Chiral XY chain with a biquadratic coupling in the potential 1.5(1 − cos x) + 0.1(1 − cos 2x)

An infinite classical chain has planar spins at angles xᵢ, and H = Σ [W(xᵢ₊₁ − xᵢ) + V(xᵢ)], with W(d) = 1 − cos(d − a) + 0.5(1 − cos 2d) and V(x) = 1.5(1 − cos x) + 0.1(1 − cos 2x). Bound the least energy per site, E₀, over all configurations and mean twists, for a = 50°, 70°, 100°, 115°, 140° and 160°.

Bounds are rounded outwards (lower ones down, upper ones up). Gaps come from the printed bounds.

Give the link from x to y the energy W(y − x) + (V(x) + V(y))/2 + u(y) − u(x). For any bounded u the last two terms telescope, so the cheapest link bounds E₀ from below. The symmetry (x, y) → (−y, −x) allows an odd u, so take u = Σ bₘ sin mx, with m = 1 to n. A linear program chooses the bₘ, and interval arithmetic on a refined grid, with a bound on the curvature between its points, proves each minimum. By periodicity only |y − x − a| ≤ π matters.

For a = 50°, the trial state, from a search of periodic ones, has every x = 0°. It gives E₀ ≤ 0.35722, while states with mean steps of 51.4° and 60° lie 203% and 238% higher (such comparisons use unrounded energies, and omit rivals with periods over 7 sites, which can lie closer or slightly lower). With u = 0 a cheapest link runs from about −7° to 7°, and changes sin x by 0.24, which a chain cannot do on average. Percentages are relative to the upper bound.

n | bₘ | lower bound | gap
0 | – | 0.2636 | 26%
1 | 0.78 | 0.35718 | 0.011%

For a = 70°, the trial state has every x = 0°. It gives E₀ ≤ 0.65798, while states with mean steps of 51.4° and 60° lie 79% and 93% higher. With u = 0 a cheapest link runs from about −10° to 10°, and changes sin x by 0.35.

n | bₘ | lower bound | gap
0 | – | 0.502 | 24%
1 | 0.95 | 0.65796 | 0.0030%

For a = 100°, the trial state has every x = 0°. It gives E₀ ≤ 1.17365, while states with mean steps of 51.4° and 60° lie 19% and 22% higher. With u = 0 a cheapest link runs from about −12° to 12°, and changes sin x by 0.42.

n | bₘ | lower bound | gap
0 | – | 0.964 | 18%
1 | 0.68 | 1.1536 | 1.7%
2 | 0.676, 0.150 | 1.17346 | 0.016%

For a = 115°, the trial state has every x = 0°. It gives E₀ ≤ 1.42262, while states with mean steps of 51.4° and 60° lie 7.0% and 8.2% higher. With u = 0 a cheapest link runs from about −13° to 13°, and changes sin x by 0.45.

n | bₘ | lower bound | gap
0 | – | 1.223 | 14%
1 | 0.45 | 1.3725 | 3.5%
2 | 0.417, 0.241 | 1.42224 | 0.027%

For a = 140°, the trial state takes x = 10.5°, 180°, 349.5° and repeats 360° further on, a mean step of 120°. It gives E₀ ≤ 1.66749, while states with mean steps of 102.9° and 144° lie 0.39% and 0.65% higher. With u = 0 a cheapest link runs from about −74° to 74°, and changes sin x by 1.9.

n | bₘ | lower bound | gap
0 | – | 1.561 | 6.4%
1 | 0.08 | 1.66193 | 0.33%
2 | 0.089, −0.014 | 1.66712 | 0.022%

For a = 160°, the trial state takes x = 0°, 180° and repeats 360° further on, a mean step of 180°. It gives E₀ ≤ 1.56031, while states with mean steps of 154.3° and 144° lie 2.5% and 3.7% higher. With u = 0 a cheapest link runs from about −148° to 19°, and changes sin x by 0.86.

n | bₘ | lower bound | gap
0 | – | 1.5236 | 2.4%
1 | 0.04 | 1.5410 | 1.2%
2 | 0.034, −0.071 | 1.55281 | 0.48%
3 | 0.069, −0.167, −0.023 | 1.56028 | 0.0019%

The lower bounds took 2 s.